Casimir bounds for Cr₁₅ as a pentagonal prism with all its sides capped

All 15 sites are Cr³⁺ (s = 3/2). H = Σ J Sᵢ·Sⱼ over 35 bonds (model values, cm⁻¹):
J = 12 on 1–6, 2–7, 3–8, 4–9, 5–10
J = 10 on 1–11, 1–15, 2–11, 2–12, 3–12, 3–13, 4–13, 4–14, 5–14, 5–15, 6–11, 6–15, 7–11, 7–12, 8–12, 8–13, 9–13, 9–14, 10–14, 10–15
J = 4 on 1–2, 1–5, 2–3, 3–4, 4–5, 6–7, 6–10, 7–8, 8–9, 9–10
Bound E₀, the lowest of its 1.1×10⁹ energies, by splitting H into solvable pieces.

Bounds are rounded outwards (lower ones down, upper ones up). Gaps, the slack and its shares come from the printed numbers.

If H is a sum of pieces, E₀ is at least the sum of their lowest eigenvalues. S(A) sums the spins on the sites A, so S(A)² = Σ s(s+1) + 2Σ Sᵢ·Sⱼ. Two such spins of sizes a and b, coupled to c (written a ⊗ b → c), have S(A)·S(B) = [c(c+1) − a(a+1) − b(b+1)]/2. Images are under the 20 symmetries generated by (2 5)(3 4)(7 10)(8 9)(11 15)(12 14), (1 2)(3 5)(6 7)(8 10)(12 15)(13 14) and (1 6)(2 7)(3 8)(4 9)(5 10).

Minimizing each bond, E₀ ≥ −10×4×(3/2)×(3/2 + 1) − 5×12×(3/2)×(3/2 + 1) − 20×10×(3/2)×(3/2 + 1) = −1125. That would need S₁·S(2,5,6,11,15) = −5×3.75 = −18.75, below its minimum −12.75.

A star is a site with some of its neighbours. A linear program shares the couplings among stars:
  2 S₁·S(2,5,6,11,15) ≥ −2×(3/2)×(15/2 + 1) = −25.5 [10 images]
  4 S₁₁·S(1,2,6,7) ≥ −4×(3/2)×(6 + 1) = −42; likewise S₁₂·S(2,3,7,8), S₁₃·S(3,4,8,9), S₁₄·S(4,5,9,10) and S₁₅·S(1,5,6,10)
  4 S₁·S(6,11,15) ≥ −4×(3/2)×(9/2 + 1) = −33 [10 images]
Pairs in several pieces get their full J: 2×2 = 4 on 1–2; 2×4 + 2×2 = 12 on 1–6; 2×4 + 2 = 10 on 1–11 (and pairs equivalent by symmetry). So E₀ ≥ −10×25.5 − 5×42 − 10×33 = −795. No weights do better: ⟨Sᵢ·Sⱼ⟩ = −2.25 on 1–2; −3 on 1–6; −2.625 on 1–11 (and images) obeys all such inequalities at this energy. But it makes S(1,6,11)² = 11.25 + 2×(−3 − 2×2.625) = −5.25, below its minimum 0.75.

Adding triangles:
  2 S(1,2,11)² ≥ 2×(1/2)×(3/2) = 1.5 [10 images]
  3 S(1,6,11)² ≥ 3×(1/2)×(3/2) = 2.25 [10 images]
Pairs in several pieces get their full J: 2×6 = 12 on 1–6; 6 + 4 = 10 on 1–11 (and pairs equivalent by symmetry). Subtract the squares' s(s+1) terms, 150×3.75 = 562.5. So E₀ ≥ 10×1.5 + 10×2.25 − 562.5 = −525. Bicliques such as S(1,7)·S(2,6,11) gain nothing.

S(A)², S(B)² and S(A)·S(B) commute, so mixed pieces are solvable too, bonded or not:
  8 S₁₁·S(1,2,6,7) + 2 S(1,2,6,7)² is least at 3/2 ⊗ 3 → 3/2: 8×(−6) + 2×12 = −24 [5 images]
  2 S(1,6)·S(11,15) + 2 S(1,6)² is least at 2 ⊗ 3 → 1: 2×(−8) + 2×6 = −4 [5 images]
  −4 S₁·S₇ ≥ −4×(3/2)×(3/2) = −9; likewise S₁·S₁₀, S₂·S₆, S₂·S₈, S₃·S₇, S₃·S₉, S₄·S₈, S₄·S₁₀, S₅·S₆ and S₅·S₉
Pairs in several pieces get their full J: 3×4 = 12 on 1–6; 4 − 4 = 0 on 1–7; 8 + 2 = 10 on 1–11 (and pairs equivalent by symmetry). Subtract the squares' s(s+1) terms, 60×3.75 = 225. So E₀ ≥ −5×24 − 5×4 − 10×9 − 225 = −455.

Any state's mean energy bounds E₀ from above. A collinear state with 2, 3, 5, 6, 7, 9 down frustrates 1–11, 1–15, 2–3, 2–7, 4–13, 4–14, 6–7, 8–12, 8–13, 10–14, 10–15 and gives −4×27 − 12×22.5 − 8×9 + 2×9 + 8×22.5 + 27 = −225. In a coupled state Sᵢ acts as gᵢS(A) (projection theorem), with g = 1 at first. Joining A to B adds the energy K times the product S(A)·S(B), where K = Σ J gᵢgⱼ over the bonds between them:
  Align S(2,8) to 3: g = 1/2.
  Align S(3,7) to 3: g = 1/2.
  Align S(4,10) to 3: g = 1/2.
  Align S(5,9) to 3: g = 1/2.
  Align S(11,15) to 3: g = 1/2.
  S(4,10) with S(5,9), 3 ⊗ 3 → 3: product (12 − 12 − 12)/2 = −6, K = 2×4×(1/2)×(1/2) + 2×12×(1/2)×(1/2) = 8, energy −48; g scales by 1/2 and 1/2.
  S(2,8) with S(3,7), 3 ⊗ 3 → 3: product (12 − 12 − 12)/2 = −6, K = 2×4×(1/2)×(1/2) + 2×12×(1/2)×(1/2) = 8, energy −48; g scales by 1/2 and 1/2.
  S(4,5,9,10) with S₁₄, 3 ⊗ 3/2 → 3/2: product (3.75 − 12 − 3.75)/2 = −6, K = 4×10×(1/4) = 10, energy −60; g scales by (12 − 6)/3.75 = 8/5 and −3/5.
  S(2,3,7,8) with S₁₂, 3 ⊗ 3/2 → 3/2: product (3.75 − 12 − 3.75)/2 = −6, K = 4×10×(1/4) = 10, energy −60; g scales by (12 − 6)/3.75 = 8/5 and −3/5.
  S(2,3,7,8,12) with S(4,5,9,10,14), 3/2 ⊗ 3/2 → 3: product (12 − 3.75 − 3.75)/2 = 2.25, K = 2×4×(2/5)×(2/5) = 1.28, energy 2.88; g scales by 1/2 and 1/2.
  S₁ with S₆, 3/2 ⊗ 3/2 → 2: product (6 − 3.75 − 3.75)/2 = −0.75, K = 12, energy −9; g scales by 1/2 and 1/2.
  S(2,3,4,5,7,8,9,10,12,14) with S₁₃, 3 ⊗ 3/2 → 3/2: product (3.75 − 12 − 3.75)/2 = −6, K = 4×10×(1/5) = 8, energy −48; g scales by (12 − 6)/3.75 = 8/5 and −3/5.
  S(1,6) with S(2,3,4,5,7,8,9,10,12,13,14), 2 ⊗ 3/2 → 7/2: product (15.75 − 6 − 3.75)/2 = 3, K = 4×4×(8/25)×(1/2) = 2.56, energy 7.68; g scales by (6 + 3)/15.75 = 4/7 and 3/7.
  S(1…10,12,13,14) with S(11,15), 7/2 ⊗ 3 → 1/2: product (0.75 − 15.75 − 12)/2 = −13.5, K = 4×10×(2/7)×(1/2) + 4×10×(24/175)×(1/2) = 296/35, energy −3996/35.
So E₀ ≤ −3×48 − 2×60 + 2.88 − 9 + 7.68 − 3996/35 < −376.61, with S = 1/2.

method | certified E₀ | relative gap to −412.03
35 bonds | ≥ −1125.00 | 173%
+ 315 stars | ≥ −795.00 | 93%
+ 20 triangles | ≥ −525.00 | 27%
+ 40 bicliques | ≥ −525.00 | 27%
20 pieces as above | ≥ −455.00 | 10%
SDP, ⟨O†O⟩ ≥ 0 for O linear in the spins (10 moments, <0.1 s) | ≥ −541.30 | 31%
SDP, O quadratic (339 moments, 0.7 s) | ≥ −428.18 | 3.9%
collinear | ≤ −225.00 | 45%
coupled | ≤ −376.61 | 8.6%
matrix-product state (80 multiplets kept, S = 1/2, 5 s) | ≤ −412.03 | 0

Uncertified ⟨Sᵢ·Sⱼ⟩, averaged over images, in the matrix-product state (coupled state in brackets): −0.69 (−0.34) on 1–2, −1.40 (−1.35) on 1–6, −1.50 (−1.41) on 1–11. The last split's slack, −412.03 + 455 = 42.97, divides among its pieces by how far their means in that state (from unrounded correlations) exceed their minima:
piece | mean | minimum | share with images
−4 S₁·S₇ | −6.61 | −9 | 56%
8 S₁₁·S(1,2,6,7) + 2 S(1,2,6,7)² | −21.57 | −24 | 28%
2 S(1,6)·S(11,15) + 2 S(1,6)² | −2.62 | −4 | 16%